Three electrons in a triple well, in one dimension

Three electrons (ħ = m = 1) move in the continuum on the whole line, in the potential v(x) = −5.5 exp(−(x + 3)²/0.5625) − 5.5 exp(−x²/0.5625) − 5 exp(−(x − 3)²/0.5625). They have the softened Coulomb repulsion w(r) = 1/√(r² + 0.0625). E is the lowest doublet, and E′ the lowest quartet.

Bounds, including those on v and orbital energies, are rounded outwards (lower ones down, upper ones up). Gaps come from the printed numbers.

Cutting the line at ±7 with Neumann conditions can only lower E, and v ≥ −0.001 outside. With one, two or three electrons out there, their repulsion dropped and the rest bounded as below, the energy is at least −6.906 − 0.001 = −6.907, −3.635 − 2 × 0.001 = −3.637 or −3 × 0.001 = −0.003. So a lower bound for |x| < 7 holds on the whole line, up to −6.907.

Inside the cuts, orbitals 1 to 4 have energies of at least −3.635, −3.615, −3.227, −0.873. Dropping w gives E ≥ −2 × 3.635 − 3.615 = −10.885.

A preliminary trial state gives E ≤ −9.61. Bazley's inequality w ≥ P[P(w + c)⁻¹P]⁻¹P − c holds for any projection P and shift c > 0. If P keeps the orbital products with energy under the cutoff −9.61 + 3c, all others stay at or above −9.61, and a finite matrix gives the bound. Projected singly, the pairs in the orbitals (1,1,2), even or odd under exchange, would trade means for harmonic means:
pair | number | ⟨w⟩ | 1/⟨1/(w + 0.5)⟩ − 0.5
(1,1) even | 1 | 1.329 | 0.749
(1,2) odd | 1.5 | 1.333 − 0.987 ≈ 0.346 | 0.340
(1,2) even | 0.5 | 1.333 + 0.987 ≈ 2.320 | 1.924
First order is about −10.885 + 1.329 + 1.5 × 0.346 + 0.5 × 2.320 ≈ −7.877. The cutoff −8.11 keeps eleven doublets and gives −9.629. The best trial state's main configurations in the first eight orbitals have these uncertified weights.
orbitals | energy | in that matrix's lowest state | in the best trial state
(1,1,3) | −2 × 3.635 − 3.227 = −10.497 | 0.4278 | 0.3390
(1,2,3) | −3.635 − 3.615 − 3.227 = −10.477 | 0.1633 | 0.3354
(2,2,3) | −2 × 3.615 − 3.227 = −10.457 | 0.4066 | 0.3215
(1,1,2) | −2 × 3.635 − 3.615 = −10.885 | 0.0009 | 0.0011
(1,2,2) | −3.635 − 2 × 3.615 = −10.865 | 0.0008 | 0.0010
(2,3,3) | −3.615 − 2 × 3.227 = −10.069 | 0.0003 | 0.0004
(1,3,3) | −3.635 − 2 × 3.227 = −10.089 | 0.0003 | 0.0004
all others | – | under 0.0005 | 0.0012

Rayleigh–Ritz with walls at ±7 gives upper bounds, and gaps are relative to w's effect, 1.27.
c | cutoff | Neumann states | lower | upper | gap | time
0.5 | −8.11 | 11 | −9.629 | −9.615 | 1.1% | 30 ms
1 | −6.61 | 55 | −9.61947 | −9.61851 | 0.076% | 30 ms
2 | −3.61 | 179 | −9.618909 | −9.618844 | 0.0051% | 50 ms
3 | −0.61 | 472 | −9.618876 | −9.618859 | 0.0013% | 0.12 s
So −9.618876 ≤ E ≤ −9.618859. Removing electrons in turn (the least spin is lowest, by Lieb–Mattis) leaves two electrons in [−6.90573, −6.90571], costing 2.713129 to 2.713166, then one electron in [−3.63466, −3.63465], costing 3.27105 to 3.27108.

The same method encloses the other state.
state | bound without w (inside the cuts) | main orbitals and weight | lower | upper | minus E
lowest quartet | −10.477 | (1,2,3), over 99% | −9.618511 | −9.618494 | [0.000348, 0.000382]

Other repulsions give:
w | E | E′ − E
0.1/√(r² + 0.0625) | [−10.5861, −10.5846] | [0.19418, 0.19569]
0.25/√(r² + 0.0625) | [−10.26422, −10.26410] | [0.00271, 0.00284]
0.5/√(r² + 0.0625) | [−10.04755, −10.04751] | [0.00083, 0.00088]
1.5/√(r² + 0.0625) | [−9.19212, −9.19210] | [0.00018, 0.00023]